Bounds on ground-state correlations in the spinless t–V model on a chain with four-rings, pentagons and four sites per cell at n = 1/4

Spinless fermions move on an infinite one-dimensional lattice with sites A, B, C and D in each cell. Each cell's bonds, with the far end's cell offset in brackets, are of five types:
  α: A–C
  β: B–D, D–B(1)
  γ: C–D
  δ: A–A(1)
  ζ: C–C(1)
Coordination numbers are 3 for A and D, 2 for B, and 4 for C.

  H = Σ_bonds [−t T_ij + V n_i n_j],

with T_ij = c†_i c_j + h.c. and n_i = c†_i c_i. Here t = 1 and V = 1. There are n = 1/4 fermions per site, or 1 per cell, and e is the ground-state energy per site. What can be proved about ⟨n(A0) n(A1)⟩ and ⟨n(D0)⟩ and about other local means, in any ground state averaged over the translations and point symmetries of H? Sites are named by position, so B1 is site B of cell 1.

Bounds and proved ranges are rounded outwards (lower ends down, upper ends up). Percentages and ratios come from the printed numbers.

The state's expectation values (moments) have the given density, and obey four more kinds of constraint. Minimizing and maximizing a mean over all symmetric moments that do so is a semidefinite program, whose dual certifies the range.

Positivity: ⟨O†O⟩ ≥ 0 for every O on one bond, and for all linear combinations of the following. Operators are taken from windows: those of radius 0 to 2, counted in bonds, around the sites A0 C0 D0 hold 3, 9 and 15 sites. The largest supplies c_i. That of radius 1 supplies n_i; c†_i c_j; c_i c_j; ñ_i c_j; ñ_i c_l. Here a pair i, j is a bond; l is two bonds from i; ñ_i = n_i − ½. Adjoints are included. Positivity is also imposed for all O on the sites A0 C0 D0 A1 C1 and C0 D0 B1 C1 D1. These involve 649 moments and give e ≥ −0.5481.

Energy: a ground state lies below every trial state. Uncorrelated sites, filled at random, have energy 0.09375. A Hartree–Fock state with about equal densities on equivalent sites gives e ≤ −0.5154. Matrix-product states of bond dimension 16, 40 and 100 give e ≤ −0.5167, −0.5200 and −0.5206. So the moments' energy is held below −0.5206.

Stationarity: ⟨[H, O]⟩ = 0 for every number-conserving O. A search among O of low degree gave 19 independent equations with no new moments, raising the bound to −0.5461. Examples follow.
O = c†_i c_j − h.c., with i = C0, j = A0, gives after merging equivalent terms
  −2⟨n(A0)⟩ + 2⟨n(C0)⟩ − ⟨T(A0,D0)⟩ + ⟨n(D0) T(A0,C0)⟩ − 2⟨n(A1) T(A0,C0)⟩ + 2⟨n(C1) T(A0,C0)⟩ = 0.
From the best trial state's unrounded means these terms are about −0.50, 0.43, −0.03, 0.09, −0.08 and 0.09, which cancel to two decimals. Without stationarity, the moments found at the lowest and highest ⟨n(A0) n(A1)⟩ make it 0.17 and −0.36.
O = c†_i c_j − h.c., with i = D0, j = C0, gives after merging equivalent terms
  −2⟨n(C0)⟩ + 2⟨n(D0)⟩ + ⟨T(A0,D0)⟩ − 2⟨T(B0,C0)⟩ + 2⟨T(D0,C1)⟩ − ⟨n(A0) T(C0,D0)⟩ + 2⟨n(B0) T(C0,D0)⟩ − 2⟨n(C1) T(C0,D0)⟩ = 0.
From the best trial state's unrounded means these terms are about −0.432, 0.590, 0.035, −0.345, 0.245, −0.063, 0.062 and −0.092, which cancel to three decimals. Without stationarity, the moments found at the lowest and highest ⟨n(A0) n(A1)⟩ make it −0.06 and 0.01.
O = c†_i c_j − h.c., with i = D1, j = B1, gives after merging equivalent terms
  −2⟨n(B1)⟩ + 2⟨n(D1)⟩ − ⟨T(B1,C1)⟩ − ⟨T(B1,B2)⟩ + ⟨T(D0,D1)⟩ + ⟨n(C1) T(B1,D1)⟩ + ⟨n(B1) T(D1,B2)⟩ − ⟨n(D0) T(B1,D1)⟩ = 0.
From the best trial state's unrounded means these terms are about −0.48, 0.59, −0.17, −0.24, 0.26, 0.06, 0.04 and −0.06, which cancel to two decimals. Without stationarity, the moments found at the lowest and highest ⟨n(A0) n(A1)⟩ make it 0.01 and −0.02.

Stability: the state is a ground state of H − μN for some chemical potential μ, so ⟨O†[H − μN, O]⟩ ≥ 0. This is imposed for linear combinations of one-site operators from the window of radius 1. Since μ is unknown, they have to conserve N. For Hermitian O it is the sum rule ⟨[O, [H, O]]⟩ ≥ 0:
  O = n(A0) gives ⟨T(A0,C0)⟩ + 2⟨T(A0,A1)⟩ ≥ 0.

The table has the proved ranges as constraints are added, and then as some are weakened again.
constraints | ⟨n(A0) n(A1)⟩ | ⟨n(D0)⟩ | seconds
single bonds and energy | 0.000 to 0.394 | 0.000 to 0.763 | 0.1
positivity and energy | 0.000 to 0.083 | 0.155 to 0.455 | 2
+ stationarity | 0.000 to 0.063 | 0.221 to 0.369 | 2
+ stability | 0.000 to 0.063 | 0.221 to 0.369 | 2
all four, with the mean-field ceiling −0.5154 | 0.000 to 0.069 | 0.213 to 0.378 | 2
no energy ceiling | 0.000 to 0.623 | 0.000 to 0.625 | 2
no energy ceiling and no stability | 0.000 to 0.692 | 0.000 to 0.625 | 2
For ⟨n(A0) n(A1)⟩, stationarity narrows the range by 24%. With no ceiling it is 9.9 times as wide, and there stability cuts 10% of the range. For ⟨n(D0)⟩, stationarity narrows the range by 51%. With no ceiling it is 4.2 times as wide.

With all constraints, the proved ranges are these, beside uncertified values.
mean | bonds apart | proved range | best trial state | mean field
⟨n(D0)⟩ | 0 | 0.221 to 0.369 | 0.295 | 0.294
⟨n(B0)⟩ | 0 | 0.179 to 0.310 | 0.241 | 0.243
⟨n(A0)⟩ | 0 | 0.163 to 0.327 | 0.248 | 0.250
⟨n(C0)⟩ | 0 | 0.165 to 0.286 | 0.216 | 0.213
⟨T(A0,C0)⟩ | 1 | 0.194 to 0.485 | 0.373 | 0.375
⟨T(C0,C1)⟩ | 1 | 0.169 to 0.432 | 0.261 | 0.261
⟨T(B0,D0)⟩ | 1 | 0.362 to 0.505 | 0.440 | 0.446
⟨T(A0,A1)⟩ | 1 | 0.248 to 0.508 | 0.373 | 0.379
⟨T(C0,D0)⟩ | 1 | 0.143 to 0.476 | 0.311 | 0.310
⟨T(A0,C1)⟩ | 2 | 0.119 to 0.321 | 0.251 | 0.255
⟨n(A0) n(A1)⟩ | 1 | 0.000 to 0.063 | 0.019 | 0.026
⟨n(B0) n(D0)⟩ | 1 | 0.000 to 0.043 | 0.014 | 0.022
⟨n(C0) n(D0)⟩ | 1 | 0.002 to 0.070 | 0.030 | 0.039
⟨n(A0) n(D0)⟩ | 2 | 0.012 to 0.155 | 0.074 | 0.073

The ranges exclude none of the mean-field values. The energy itself is known to 4.2% of the 0.6144 gained over the uncorrelated sites: −0.5461 ≤ e ≤ −0.5206.